From DQ towards DQG, one inequality at a time: dinitrogen trioxide (N₂O₃), (8e, 7o)

The model geometry is planar Cs, with these bond lengths in Å: N1–O1 1.16; N1–N2 1.65; N2–O2 1.18; N2–O3 1.18. Angles: O2–N2–N1 112°, O3–N2–N1 114°, O1–N1–N2 109°. Dihedral: O2–N2–N1–O1 0°. H is the Coulomb Hamiltonian of 8 electrons in the 7 natural orbitals of a ¹A′ CASSCF/cc-pVDZ solution, with 15 inner orbitals (15 a′) kept full. This finite model is defined by its integrals in double precision, and its lower bounds say nothing about the continuum.

Orbitals (Cs labels; main atomic weights):
1 (a″): π(N2–O2, N2–O3); N2 2p 55%, O3 2p 28%
2 (a′): σ(N2–O2); O2 2p 57%, N2 2p 29%
3 (a″): nonbonding π; O2 2p 54%, O3 2p 44%
4 (a″): π(N1–O1); O1 2p 56%, N1 2p 42%
5 (a″): π*(N–O); N1 2p 31%, O1 2p 27%, N2 2p 15%
6 (a″): π*(N–O, N–N); N2 2p 29%, N1 2p 25%, O1 2p 16%
7 (a′): σ*(N2–O2); O2 2p 33%, N2 2p 25%, N2 2s 21%

The determinant Φ with occupations |2222000⟩ lies at −333.2601 hartree. E is H's lowest singlet eigenvalue, in millihartree (mEh) from there, and −E will be called the correlation energy. Starting from the DQ lower bound, how much does each short violated inequality of type G buy?

Energy bounds are rounded outwards (lower ones down, upper ones up). The gaps and percentages that follow come from the printed numbers.

⟨H⟩ is linear in the one- and two-electron density matrices (the moments), so its minimum under conditions that every state obeys is a lower bound, here certified in interval arithmetic. The minimizing moments are called the optimum. With annihilators a, occupations n = a†a and their total N, ⟨B†B⟩ ≥ 0 for any linear combination B of monomials aa (D), a†a† (Q) or a†a (G). The moments are spin-invariant, and obey the sum rules ⟨X(N − 8)⟩ = ⟨XS_z⟩ = 0 for X = 1 or a†a.

Full CI (260 ¹A′ functions) gives a state Ψ with the leading weights |2222000⟩ 0.891, |2220110⟩ 0.022, |2220200⟩ 0.019, |2202110⟩ 0.017, |2202200⟩ 0.0089, |2202020⟩ 0.0084 and occupations 1.982, 1.977, 1.918, 1.897, 0.113, 0.090, 0.023. Ψ proves E ≤ −138.08 and is numerically exact, so a lower bound's gap to that is its own slack. DQ gives E ≥ −379.2, a gap of 175% of the correlation energy, and DQG gives E ≥ −142.94 (3.5%, in 0.09 s). Each step below finds a few monomials that expose a violation in the last optimum, imposes the condition on all their combinations (a small block of its matrix), and minimizes again. Progress is given as a share of the way from DQ to DQG. Moments are uncertified, and those of the DQ optimum include the occupations 1.854, 1.729, 1.754, 1.392, 0.560, 0.439, 0.271.

Step 1. The optimum violates G on orbitals 2 [σ(N2–O2)] and 4 [π(N1–O1)]. For B = a†₂↑a₄↓, B†B = (1−n₂↑)n₄↓ = n₄↓ − n₂↑n₄↓ has the mean 0.011 in Ψ, but −0.088 in that optimum. Then E ≥ −378.7, up by 0.5, and 0.2% of the way.

Step 2. The optimum violates G on orbitals 2 [σ(N2–O2)], 4 [π(N1–O1)], 5 [π*(N–O)] and 7 [σ*(N2–O2)]. Take B₁ = a†₇↑a₅↓ and B₂ = a†₂↑a₄↓.
rounded mean of | Ψ | after step 1
B₁†B₁ = n₅↓(1−n₇↑) = n₅↓ − n₅↓n₇↑ | 0.054 | 0.175
B₂†B₂ = (1−n₂↑)n₄↓ = n₄↓ − n₂↑n₄↓ | 0.011 | 0.000
B₁†B₂ = a†₅↓a₇↑a†₂↑a₄↓ = a†₂↑a†₅↓a₇↑a₄↓ | 0.000 | 0.173
In the last column B₂ has a mean square of about zero, which by Cauchy–Schwarz leaves no room for such a cross term. For B = B₁ − B₂, ⟨B†B⟩ = 0.175 + 0.000 − 2×0.173 = −0.171, against 0.065 in Ψ. Then E ≥ −373.5, up by 5.2, and 2.4% of the way.

Step 3. The optimum violates G on orbitals 2 [σ(N2–O2)], 4 [π(N1–O1)], 5 [π*(N–O)], 6 [π*(N–O, N–N)] and 7 [σ*(N2–O2)]. Take B₁ = a†₇↑a₄↓, B₂ = a†₂↑a₆↓ and B₃ = a†₂↑a₅↓.
rounded mean of | Ψ | after step 2
B₁†B₁ = n₄↓(1−n₇↑) = n₄↓ − n₄↓n₇↑ | 0.938 | 0.546
B₂†B₂ = (1−n₂↑)n₆↓ = n₆↓ − n₂↑n₆↓ | 0.003 | 0.065
B₃†B₃ = (1−n₂↑)n₅↓ = n₅↓ − n₂↑n₅↓ | 0.002 | 0.028
B₁†B₂ = a†₄↓a₇↑a†₂↑a₆↓ = a†₂↑a†₄↓a₇↑a₆↓ | −0.007 | −0.161
B₁†B₃ = a†₄↓a₇↑a†₂↑a₅↓ = a†₂↑a†₄↓a₇↑a₅↓ | −0.002 | 0.173
B₂†B₃ = (1 − n₂↑)a†₆↓a₅↓ | 0.002 | 0.064
For B = B₁ + 2B₂ − 2B₃, the last column gives ⟨B†B⟩ = 0.546 + 4×0.065 + 4×0.028 − 4×0.161 − 4×0.173 − 8×0.064 = −0.930, against 0.922 in Ψ. Then E ≥ −367.8, up by 5.7, and 4.8% of the way.

Step 4. The optimum violates G on orbitals 2 [σ(N2–O2)], 4 [π(N1–O1)] and 7 [σ*(N2–O2)]. Take B₁ = a†₄↑a₂↓ and B₂ = a†₄↑a₇↓.
rounded mean of | Ψ | after step 3
B₁†B₁ = n₂↓(1−n₄↑) = n₂↓ − n₂↓n₄↑ | 0.051 | 0.117
B₂†B₂ = (1−n₄↑)n₇↓ = n₇↓ − n₄↑n₇↓ | 0.001 | −0.005
B₁†B₂ = (1 − n₄↑)a†₂↓a₇↓ | 0.000 | −0.106
The last column's −0.005 for B₂ is already impossible, and the cross term makes it worse. For B = B₁ + B₂, ⟨B†B⟩ = 0.117 − 0.005 − 2×0.106 = −0.100, against 0.052 in Ψ. Then E ≥ −367.2, up by 0.6, and 5.1% of the way.

Step 5. The optimum violates G on orbitals 5 [π*(N–O)], 6 [π*(N–O, N–N)] and 7 [σ*(N2–O2)]. Take B₁ = a†₆↑a₇↓ and B₂ = a†₅↑a₇↓.
rounded mean of | Ψ | after step 4
B₁†B₁ = (1−n₆↑)n₇↓ = n₇↓ − n₆↑n₇↓ | 0.009 | −0.006
B₂†B₂ = (1−n₅↑)n₇↓ = n₇↓ − n₅↑n₇↓ | 0.009 | −0.014
B₁†B₂ = −n₇↓a†₅↑a₆↑ | −0.002 | 0.044
The last column's −0.014 for B₂ is already impossible, and the cross term makes it worse. For B = B₁ − B₂, ⟨B†B⟩ = −0.006 − 0.014 − 2×0.044 = −0.108, against 0.022 in Ψ. Then E ≥ −366.2, up by 1.0, and 5.5% of the way.

Step 6. The optimum violates G on orbitals 5 [π*(N–O)] and 6 [π*(N–O, N–N)]. Take B₁ = a†₆↓a₅↓ and B₂ = a†₅↑a₆↑.
rounded mean of | Ψ | after step 5
B₁†B₁ = n₅↓(1−n₆↓) = n₅↓ − n₅↓n₆↓ | 0.054 | 0.052
B₂†B₂ = (1−n₅↑)n₆↑ = n₆↑ − n₅↑n₆↑ | 0.042 | 0.016
B₁†B₂ = a†₅↓a₆↓a†₅↑a₆↑ = a†₅↑a†₅↓a₆↓a₆↑ | 0.022 | −0.069
In the last column the cross term's size exceeds the Cauchy–Schwarz limit √(0.052×0.016) = 0.029. For B = B₁ + B₂, ⟨B†B⟩ = 0.052 + 0.016 − 2×0.069 = −0.070, against 0.140 in Ψ. Then E ≥ −366.0, up by 0.2, and 5.6% of the way.

Step 7. The optimum violates G on orbitals 4 [π(N1–O1)], 5 [π*(N–O)] and 7 [σ*(N2–O2)]. Take B₁ = a†₅↑a₇↓ and B₂ = a†₄↑a₇↓.
rounded mean of | Ψ | after step 6
B₁†B₁ = (1−n₅↑)n₇↓ = n₇↓ − n₅↑n₇↓ | 0.009 | 0.011
B₂†B₂ = (1−n₄↑)n₇↓ = n₇↓ − n₄↑n₇↓ | 0.001 | 0.004
B₁†B₂ = −n₇↓a†₄↑a₅↑ | 0.000 | 0.048
In the last column the cross term's size exceeds the Cauchy–Schwarz limit √(0.011×0.004) = 0.007. For B = B₁ − B₂, ⟨B†B⟩ = 0.011 + 0.004 − 2×0.048 = −0.081, against 0.010 in Ψ. Then E ≥ −365.8, up by 0.2, and 5.7% of the way.

Step 8. The optimum violates G on orbitals 2 [σ(N2–O2)], 4 [π(N1–O1)], 6 [π*(N–O, N–N)] and 7 [σ*(N2–O2)]. Take B₁ = a†₇↑a₆↓ and B₂ = a†₂↑a₄↓.
rounded mean of | Ψ | after step 7
B₁†B₁ = n₆↓(1−n₇↑) = n₆↓ − n₆↓n₇↑ | 0.042 | 0.051
B₂†B₂ = (1−n₂↑)n₄↓ = n₄↓ − n₂↑n₄↓ | 0.011 | 0.014
B₁†B₂ = a†₆↓a₇↑a†₂↑a₄↓ = a†₂↑a†₆↓a₇↑a₄↓ | 0.002 | −0.059
In the last column the cross term's size exceeds the Cauchy–Schwarz limit √(0.051×0.014) = 0.027. For B = B₁ + B₂, ⟨B†B⟩ = 0.051 + 0.014 − 2×0.059 = −0.053, against 0.057 in Ψ. Then E ≥ −365.1, up by 0.7, and 6.0% of the way.

Step 9. The optimum violates G on orbitals 1 [π(N2–O2, N2–O3)], 6 [π*(N–O, N–N)] and 7 [σ*(N2–O2)]. Take B₁ = a†₁↑a₇↑ and B₂ = a†₆↑a₇↑.
rounded mean of | Ψ | after step 8
B₁†B₁ = (1−n₁↑)n₇↑ = n₇↑ − n₁↑n₇↑ | 0.001 | 0.050
B₂†B₂ = (1−n₆↑)n₇↑ = n₇↑ − n₆↑n₇↑ | 0.010 | 0.000
B₁†B₂ = −n₇↑a†₆↑a₁↑ | 0.000 | 0.037
In the last column B₂ has a mean square of about zero, which by Cauchy–Schwarz leaves no room for such a cross term. For B = B₁ − B₂, ⟨B†B⟩ = 0.050 + 0.000 − 2×0.037 = −0.024, against 0.011 in Ψ. Then E ≥ −364.8, up by 0.3, and 6.1% of the way.

Step 10. The optimum violates G on orbitals 2 [σ(N2–O2)], 4 [π(N1–O1)], 5 [π*(N–O)] and 7 [σ*(N2–O2)]. Take B₁ = a†₅↑a₂↓ and B₂ = a†₄↑a₇↓.
rounded mean of | Ψ | after step 9
B₁†B₁ = n₂↓(1−n₅↑) = n₂↓ − n₂↓n₅↑ | 0.934 | 0.784
B₂†B₂ = (1−n₄↑)n₇↓ = n₇↓ − n₄↑n₇↓ | 0.001 | 0.005
B₁†B₂ = a†₂↓a₅↑a†₄↑a₇↓ = a†₂↓a†₄↑a₇↓a₅↑ | −0.002 | 0.133
In the last column the cross term's size exceeds the Cauchy–Schwarz limit √(0.784×0.005) = 0.063. For B = B₁ − 4B₂, ⟨B†B⟩ = 0.784 + 16×0.005 − 8×0.133 = −0.200, against 0.966 in Ψ. Then E ≥ −364.2, up by 0.6, and 6.3% of the way.

Some later steps, taken in the same way:
step | type | the block's lowest eigenvalue | E ≥ | of the way | gap over −E
15 | G | −0.011 | −360.3 | 8.0% | 161%
20 | G | −0.0098 | −357.8 | 9.1% | 159%
30 | G | −0.0083 | −355.0 | 10% | 157%
40 | G | −0.00039 | −354.2 | 11% | 157%

At step 10, withdrawing the block of step 1, 2, 3, 4, 5, 6, 7, 8, 9 or 10 would cost under 0.1, 0.9, 1.9, 0.7, 1.3, 0.3, 0.1, 0.3, 0.5 or 0.6 mEh. After step 40, the whole matrix still has an eigenvalue of −0.80 in G.